Two unequal rooms joined by two doors

The hard box 0 < x < 11, 0 < y < 10 has a thin hard wall at x = 6, open for 2 < y < 3 and 4 < y < 8. Bound the lowest levels of the continuum −∇².

Bounds, including those on the lowest level's shift, are rounded outwards (lower ones down, upper ones up). Gaps, percentages and the shift come from the printed numbers.

Without the wall, the first levels are 221π²/12100 = 0.1803 and 521π²/12100 = 0.4250. With the doors shut, the first is 17π²/450 = 0.372852. At energy E, the mode sin qy with q = mπ/10 has κ = √(q² − E), and with unit value at the wall and zero at both ends, its slope drops there by D = κ(coth 6κ + coth 5κ).

Weinstein's method lowers the levels by relaxing ψ = 0 on the wall to the single condition ∫gψ dy = 0. Take g = 1 on (0, 1.75), 5 on (1.75, 2), 6 on (3, 3.25), 4 on (3.25, 3.75), 12 on (3.75, 4), 11 on (8, 8.25) and 2 on (8.25, 10), so that G = ∫g sin qy dy = [1 + 4 cos(7q/4) − 5 cos(2q) + 6 cos(3q) − 2 cos(13q/4) + 8 cos(15q/4) − 12 cos(4q) + 11 cos(8q) − 9 cos(33q/4) − 2 cos(10q)]/q. At E = 0.285:

m | κ | D | G | G²/D ≤
1 | 0.43163i | −0.9885 | 9.470 | −90.72
2 | 0.33134 | 0.7004 | 2.689 | 10.33
3 | 0.7767 | 1.554 | 5.866 | 22.15
4 | 1.1376 | 2.2752 | −8.1980 | 29.54
5 | 1.4773 | 2.955 | 1.028 | 0.36
6 | 1.808 | 3.616 | 2.075 | 1.20
7 | 2.1333 | 4.267 | 4.144 | 4.03
8 | 2.456 | 4.912 | 2.618 | 1.40
9 | 2.7766 | 5.553 | −5.398 | 5.25
10 | 3.096 | 6.192 | −3.013 | 1.47

The later terms add at most 13.67, for a total of at most −1.32. A negative total means that the constraint removes the one level below E, so λ₁ ≥ 0.285. From above, let ψ solve −∇²ψ = Eψ in each room. Across the doors it is piecewise linear, with 0 at the ends and 1 at 2.5, 4 at 4.5, 6 at 6 and 4 at 7.5. Its transform is F = [−2 sin(2q) + 4 sin(5q/2) − 2 sin(3q) − 8 sin(4q) + 20/3 sin(9q/2) + 8/3 sin(6q) + 20/3 sin(15q/2) − 8 sin(8q)]/q². At E = 0.296:

m | κ | D | F | F²D ≤
1 | 0.44419i | −1.1984 | 15.7947 | −298.9
2 | 0.3143 | 0.6718 | −7.782 | 40.7
3 | 0.7696 | 1.540 | −6.069 | 56.8
4 | 1.133 | 2.266 | 6.920 | 108.6
5 | 1.4736 | 2.947 | −0.336 | 0.4
6 | 1.8047 | 3.609 | −1.248 | 5.7
7 | 2.131 | 4.262 | −0.995 | 4.3
8 | 2.4537 | 4.907 | −1.216 | 7.3
9 | 2.7746 | 5.549 | 2.241 | 27.9
10 | 3.094 | 6.188 | 0.405 | 1.1

The later terms add at most 45.2, for a total of at most −0.9. This has the sign of ∫|∇ψ|² − Eψ², so λ₁ ≤ 0.296. With several functions of each kind the sums become matrices, whose negative eigenvalues count the levels. The first row below starts afresh, with a constant g on each piece of wall and a single hat function in each door, and later rows subdivide these, most finely near the wall's tips.

functions g, ψ | λ₁ | λ₂ | λ₃ | λ₄ | λ₁'s gap/shift | time
3, 2 | 0.275 to 0.312 | 0.4344 to 0.4442 | 0.621 to 0.653 | 0.742 to 0.762 | 44% | 0.1 s
12, 8 | 0.2870 to 0.2932 | 0.4372 to 0.4388 | 0.6355 to 0.6403 | 0.7496 to 0.7526 | 7.5% | 0.2 s
22, 18 | 0.2889 to 0.2904 | 0.4376 to 0.4381 | 0.6369 to 0.6381 | 0.7504 to 0.7512 | 1.8% | 0.3 s
46, 38 | 0.28953 to 0.28968 | 0.4378 to 0.4379 | 0.6373 to 0.6376 | 0.7507 to 0.7508 | 0.18% | 0.5 s

The shift of λ₁ from the shut room is 0.08317 to 0.08333, and the table divides by the first. That is 43% of what removing the wall would give, with 50% of it open.